Choosing moments to bound the energy of a C₁₁H₁₁ cation with one pentagon in the Hubbard model

The neutral parent is C₁₁H₁₁, with the SMILES [CH2]C=C(C=C)C1=CC=CC1=C. Its 11 carbons, numbered in that order, have one π orbital each, and the 11 bonds are 1–2–3–4–5, 6–7–8–9–10–11, 3–6 and 6–10. The Hamiltonian is H = −t Σ hᵢⱼ + U Σ nᵢ↑nᵢ↓, where hᵢⱼ = Σσ (c†ᵢσ cⱼσ + h.c.) hops along a bond. Here t = 1 and U = 8, so energies are in units of t.

E₀ is the lowest energy of this finite lattice model with 10 π electrons. Which of 11 families of constraints raise a lower bound on it most cheaply?

Bounds are rounded outwards (lower ones down, upper ones up), and in the table of candidates, shares between 1.5% and 2% are rounded down. Unless stated otherwise, gaps and percentages come from the printed numbers.

The Hückel levels are −2.317, −1.732, −1 (twice), −0.719, 0, 0.372, 1, 1.467, 1.732 and 2.196, so 10 free electrons close a shell below a gap of 0.719, at a total of −13.54. With the interaction, the best determinant found, which breaks spin symmetry with |n↑ − n↓| up to 0.97, gives E₀ ≤ −3.737, and a Lanczos vector of spin 0 over 213,444 determinants gives E₀ ≤ −5.265. Their difference, 1.528, serves as the correlation energy.

A ground state makes the matrix ⟨A†B⟩ positive semidefinite for A, B in any list of operators, and has ⟨A†(Σnᵢ − 10)⟩ = 0, so the least ⟨H⟩ under these conditions is a lower bound. The first list has 1, cᵢσ, nᵢ, nᵢ↑nᵢ↓, cᵢ↑cᵢ↓, the spins Sᵢ and their adjoints. Averaging over spin rotations and the symmetry (1↔5, 2↔4) leaves 289 unknown moments, and the bound is −13.529. No state has the optimal moments found. They make atom 10 empty, single and double with probabilities p₀ = 0.000, p₁ = 1.000 and p₂ = 0.000, for which Cauchy–Schwarz limits √(⟨h₆,₁₀⟩² + ⟨h₉,₁₀⟩² + ⟨h₁₀,₁₁⟩²) to √(8p₁)(√p₀ + √p₂) = 0.00, yet they have √(0.772² + 0.963² + 1.532²) = 1.97.

At atom 3 the equations of motion are
  [c₃↑, H] = −c₂↑ − c₄↑ − c₆↑ + 8n₃↓c₃↑,
  [n₃↓c₃↑, H] = 8n₃↓c₃↑ − (n₃↓c₂↑ − S⁻₃c₂↓ + c†₂↓c₃↑c₃↓) − (n₃↓c₄↑ − S⁻₃c₄↓ + c†₄↓c₃↑c₃↓) − (n₃↓c₆↑ − S⁻₃c₆↓ + c†₆↓c₃↑c₃↓).
They suggest some of these 11 candidates, each taken together with adjoints, spin-rotated images and i ↔ j:
- Hubbard operators: nᵢ↓cᵢ↑ on the 11 atoms
- hops: Σσ c†ᵢσ cⱼσ on the 11 bonds
- singlet pairs: cᵢ↑cⱼ↓ − cᵢ↓cⱼ↑ on the 11 bonds
- spin-dressed electrons: Sᶻᵢcⱼ↑ + S⁻ᵢcⱼ↓ on the 11 bonds
- charge-dressed electrons: nᵢcⱼ↑ on the 11 bonds
- assisted hops: Σσ (nᵢ,−σ − ½)c†ᵢσ cⱼσ on the 11 bonds
- distant pair dressings: c†ₖ↓cᵢ↑cᵢ↓ on the 14 pairs i, k two bonds apart
- distant hops: c†ᵢσ cₖσ′ on the 14 pairs i, k two bonds apart
- two-site density matrices: ρ ⪰ 0 on the 11 bonds
- three-site density matrices: ρ ⪰ 0 on the 14 connected triples
- stationarity conditions: ⟨[H, A†B]⟩ = 0, true of any eigenstate, for A and B of the form cᵢ↑ or nᵢ↓cᵢ↑

Each round tries every candidate left. The table gives the share of the remaining gap that it closes, and in brackets the moments that it adds. Of those that close at least 2% and a third of the round's largest share, the best per added moment is kept. A row ends when its family is kept. We stop after six rounds. Figures for sets whose bounds aren't printed use unrounded values.

candidate | round 1 | round 2 | round 3 | round 4 | round 5 | round 6
Hubbard operators | 81% (115) | 68% (88)
hops | 50% (230) | 29% (212) | <0.1% (212) | <0.1% (212) | 0% (142) | 0% (142)
singlet pairs | 53% (124) | 32% (106) | 0% (106) | 0% (106) | 1.5% (71) | 1% (71)
spin-dressed electrons | 0% (304) | 37% (277) | 37% (411)
charge-dressed electrons | 55% (304) | 13% (277) | 8% (411) | 11% (634) | 6% (495) | 6% (495)
assisted hops | 61% (638) | 32% (611) | 0.4% (599) | 1% (599) | 8% (390) | 6% (390)
distant pair dressings | 1% (408) | 3% (408) | 1% (556) | 4% (847) | 4% (778) | 3% (778)
distant hops | 0.2% (509) | 12% (509) | 1.9% (486) | 9% (434) | 0% (422) | 0% (422)
two-site density matrices | 55% (27)
three-site density matrices | 85% (852) | 67% (825) | 43% (790) | 46% (662)
stationarity conditions | 0% (150) | 2% (141) | 1.9% (107) | 3% (107) | 8% (83)

round | added | moments | largest block | seconds for the kept set | E₀ ≥ | gap/correlation energy
1 | two-site density matrices | 316 | 18 | 0.6 | −8.987 | 244%
2 | Hubbard operators | 404 | 18 | 0.6 | −6.455 | 78%
3 | spin-dressed electrons | 815 | 36 | 1.3 | −6.017 | 49%
4 | three-site density matrices | 1477 | 36 | 5.2 | −5.671 | 27%
5 | stationarity conditions | 1560 | 36 | 7.7 | −5.637 | 24%
6 | assisted hops | 1950 | 54 | 12 | −5.614 | 23%

The spin-dressed electrons work together with the two-site density matrices: they raise the bound by under 0.001 in round 1, but by 1.379 in round 2. Once the Hubbard operators are in, the gain from three-site density matrices falls from 2.480 to 0.511. Leaving one family out of the final set multiplies its gap by 1.00 (two-site density matrices), 1.45 (Hubbard operators), 1.52 (spin-dressed electrons), 2.0 (three-site density matrices), 1.07 (stationarity conditions) and 1.07 (assisted hops).

Here are some uncertified moments of the optima found, beside the symmetry-averaged trial state's. Some spin correlations are left out.

moment | round 1 | round 2 | round 6 | trial state
⟨n₁⟩ | 0.930 | 0.976 | 0.972 | 0.970
⟨n₂⟩ | 0.968 | 0.935 | 0.932 | 0.939
⟨n₃⟩ | 0.958 | 0.831 | 0.823 | 0.826
⟨n₆⟩ | 0.901 | 0.822 | 0.827 | 0.823
⟨n₇⟩ | 0.855 | 0.899 | 0.895 | 0.868
⟨n₁↑n₁↓⟩ | 0.023 | 0.025 | 0.021 | 0.022
⟨n₂↑n₂↓⟩ | 0.047 | 0.037 | 0.034 | 0.034
⟨n₃↑n₃↓⟩ | 0.041 | 0.042 | 0.035 | 0.034
⟨n₆↑n₆↓⟩ | 0.027 | 0.035 | 0.036 | 0.038
⟨n₇↑n₇↓⟩ | 0.023 | 0.032 | 0.028 | 0.025
⟨h₁₂⟩ | 1.054 | 0.898 | 0.829 | 0.866
⟨h₂₃⟩ | 1.157 | 0.830 | 0.661 | 0.579
⟨h₃₆⟩ | 1.055 | 0.848 | 0.847 | 0.834
⟨h₆₇⟩ | 0.972 | 0.827 | 0.766 | 0.742
⟨h₆,₁₀⟩ | 1.085 | 0.763 | 0.649 | 0.567
⟨S₁·S₂⟩ | – | – | −0.548 | −0.588
⟨S₂·S₃⟩ | – | – | −0.226 | −0.162
⟨S₃·S₆⟩ | – | – | −0.242 | −0.246
⟨S₆·S₇⟩ | – | – | −0.276 | −0.216

The mean occupations per one-electron orbital, each rounded on its own, are:

level | round 1 | round 2 | round 6 | trial state
−2.317 | 1.933 | 1.851 | 1.688 | 1.645
−1.732 | 1.848 | 1.719 | 1.594 | 1.563
−1.000 | 1.817 | 1.432 | 1.431 | 1.429
−0.719 | 1.611 | 1.212 | 1.328 | 1.373
0.000 | 0.306 | 0.826 | 0.639 | 0.553
0.372 | 0.300 | 0.525 | 0.526 | 0.509
1.000 | 0.176 | 0.460 | 0.466 | 0.507
1.467 | 0.087 | 0.150 | 0.313 | 0.347
1.732 | 0.052 | 0.244 | 0.337 | 0.377
2.196 | 0.053 | 0.150 | 0.247 | 0.268

With the multipliers checked in interval arithmetic, the families kept give −5.614 ≤ E₀ ≤ −5.265. For other values of U, here is the bracket with the first list and Hubbard operators, and the share of it that one more family closes.

U | 1 | 2 | 4 | 16
E₀ ≤ | −11.434 | −9.754 | −7.450 | −3.840
E₀ ≥ | −11.603 | −10.275 | −8.577 | −5.598
hops | 0% | 0% | 0% | 0%
singlet pairs | 0% | 0% | 0% | 0%
spin-dressed electrons | 56% | 55% | 52% | 52%
charge-dressed electrons | 27% | 20% | 15% | 32%
assisted hops | 0% | 2% | 3% | 47%
distant pair dressings | 13% | 9% | 5% | 2%
distant hops | 0% | 0% | 0% | 0%
two-site density matrices | 2% | 4% | 8% | 53%
three-site density matrices | 28% | 36% | 44% | 74%
stationarity conditions | 0.4% | 1% | 1% | 1%